Two equal rooms joined by one door

The hard box 0 < x < 14, 0 < y < 4 has a thin hard wall at x = 7, open for 1 < y < 3. Bound the lowest levels of the continuum −∇².

Bounds, including those on the lowest level's shift, are rounded outwards (lower ones down, upper ones up). Gaps and the shift come from the printed numbers.

Without the wall, the first levels are 53π²/784 = 0.6672 and 65π²/784 = 0.818271. With the door shut, the first is 65π²/784 = 0.818271. At energy E, the mode sin qy with q = mπ/4 has κ = √(q² − E), and with unit value at the wall and zero at both ends, its slope drops there by D = 2κ coth 7κ.

Weinstein's method lowers the levels by relaxing ψ = 0 on the wall to the single condition ∫gψ dy = 0. Take g = 1 on (0, 0.75), 6 on (0.75, 1), 6 on (3, 3.25) and 1 on (3.25, 4), so that G = ∫g sin qy dy = [1 + 5 cos(3q/4) − 6 cos(q) + 6 cos(3q) − 5 cos(13q/4) − cos(4q)]/q. At E = 0.757:

m | κ | D | G | G²/D ≤
1 | 0.374366i | −1.3046 | 2.3293 | −4.158
3 | 2.1897 | 4.379 | 3.622 | 2.996
5 | 3.8294 | 7.659 | 0.173 | 0.004
7 | 5.429 | 10.86 | −2.190 | 0.442
9 | 7.015 | 14.03 | −0.132 | 0.002
11 | 8.595 | 17.19 | 2.349 | 0.321
13 | 10.173 | 20.35 | 1.218 | 0.073
15 | 11.75 | 23.50 | −1.256 | 0.068
17 | 13.323 | 26.65 | −1.108 | 0.047
19 | 14.897 | 29.79 | 0.833 | 0.024

The modes that the table skips have G = 0. The later terms add at most 0.088, for a total of at most −0.093. A negative total means that the constraint removes the one level below E, so λ₁ ≥ 0.757. From above, let ψ solve −∇²ψ = Eψ in each room. Across the door it is piecewise linear, with 0 at the ends and 5 at 1.5, 6 at 2 and 5 at 2.5. Its transform is F = [−10 sin(q) + 8 sin(3q/2) + 4 sin(2q) + 8 sin(5q/2) − 10 sin(3q)]/q². At E = 0.77:

m | κ | D | F | F²D ≤
1 | 0.39134i | −1.840 | 7.522 | −104.1
3 | 2.1867 | 4.373 | −4.371 | 83.6
5 | 3.8277 | 7.655 | 0.779 | 4.7
7 | 5.427 | 10.85 | 0.825 | 7.4
9 | 7.014 | 14.03 | −0.499 | 3.5
11 | 8.595 | 17.19 | −0.161 | 0.5
13 | 10.17 | 20.34 | 0.233 | 1.2
15 | 11.75 | 23.50 | −0.033 | 0.1
17 | 13.323 | 26.65 | 0.026 | 0.1
19 | 14.897 | 29.79 | −0.109 | 0.4

The modes that the table skips have F = 0. The later terms add at most 1.0, for a total of at most −1.6. This has the sign of ∫|∇ψ|² − Eψ², so λ₁ ≤ 0.77. With several functions of each kind the sums become matrices, whose negative eigenvalues count the levels. The first row below starts afresh, with a constant g on each piece of wall and a single hat function in each door, and later rows subdivide these, most finely near the wall's tips. Levels that the first row already fixes to within 0.05% are left out.

functions g, ψ | λ₁ | λ₃ | λ₅ | λ₁'s gap/shift | time
2, 1 | 0.743 to 0.779 | 1.179 to 1.271 | 1.98 to 2.11 | 64% | 70 ms
6, 5 | 0.7582 to 0.7656 | 1.214 to 1.234 | 2.029 to 2.056 | 13% | 0.1 s
12, 9 | 0.7611 to 0.7631 | 1.221 to 1.227 | 2.039 to 2.047 | 3.6% | 0.1 s
26, 19 | 0.76195 to 0.76212 | 1.223 to 1.225 | 2.042 to 2.043 | 0.30% | 0.2 s

The shift of λ₁ from the shut room is 0.05615 to 0.05633, and the table divides by the first. This shift is also the splitting from the lowest odd state, since that ignores the door.